Two charged anyons with statistics parameter 3/4 in a trap, between two solvable couplings

Two anyons in a plane gain the phase exp(iπα), α = 3/4, on exchange, and their wavefunction vanishes at contact. They have H = ½(p₁² + p₂² + r₁² + r₂²) + V in oscillator units, with V = 1/r at distance r. E is the lowest level with relative angular momentum −2 + α and an unexcited centre of mass.

Bounds are rounded outwards (lower ones down, upper ones up), and λ's fraction of the way between the solvable couplings is rounded down. Relative errors come from the printed numbers.

Write the state as f(r) times the free r^(5/4) exp(−r²/4). On f, H = 13/4 + K + V, and means ⟨…⟩ have the weight r^(7/2) exp(−r²/2). Here Krᵏ = k rᵏ − k(k + 5/2) rᵏ⁻². With V = λ/r and ε = E − 13/4, f = Σcₖrᵏ needs k(k + 5/2)cₖ = λcₖ₋₁ + (k − 2 − ε)cₖ₋₂, with c₀ = 1.

At λ = 0, f = 1 has ε = 0.

To end at degree 1 the series needs ε = 1, and then c₁ = (2/7)λ and c₂ = −1/9 + (2/63)λ². The largest zero of c₂, λ² = 7/2, λ ≈ 1.87083, gives the nodeless ground state f ≈ 1 + 0.5345r.

ε(λ) is concave, being a minimum of linear functions, and λ = 1 lies at least 0.53452 of the way from 0 to 1.87083, so ε ≥ 0.53452 ≥ 0.534. The two exact states, used as trial states, give the tangents 1 × 0.57359 ≤ 0.574 and 1 − 0.87083 × 0.50006 ≤ 0.565, whose slopes are their means of 1/r. The chord can be rescaled. Give the first problem 0.49 of the relative kinetic energy and 0.385 of the trap, and the second the rest. They use 1.87083(0.51³ × 0.615)^¼ ≈ 0.9998 of λ, so ε ≥ (9/4)√(0.49 × 0.385) + (13/4)√(0.51 × 0.615) − 9/4 ≥ 0.5474.

At λ = 1 itself, take ε = 0.285, the best from a scan, and stop at degree 1, working with exact coefficients and rounding only for display:
f ≈ 1 + (2/7)r
(K + V − 0.285)f ≈ 0.0007143 + 0.2043r.
Both are positive, so Barta gives ε ≥ 0.285.

⟨Krᵏ⟩ = 0 and ⟨r⟩ = μ = √2 Γ(11/4)/Γ(9/4) ≈ 2.007553 give ⟨r²⟩ = 9/2. So Barta's unrounded f has ⟨f²⟩ ≈ 2.5145, mean 0.285 + 0.26800003 and variance 0.00309419. The second level is 2 at λ = 0, and it rises with λ, so Temple subtracts 0.00309419/(2 − 0.55300003).

Against the estimate ε ≈ 0.55150055 from 14 powers:
method | ε | relative error
chord | ≥ 0.534 | 3.2%
rescaled chord | ≥ 0.5474 | 0.74%
series of degree 1 | ≥ 0.285 | 48%
Temple | ≥ 0.55086 | 0.12%
better tangent | ≤ 0.565 | 2.4%
mean of Barta's f | ≤ 0.5531 | 0.29%
Hence 3.80086 ≤ E ≤ 3.8031.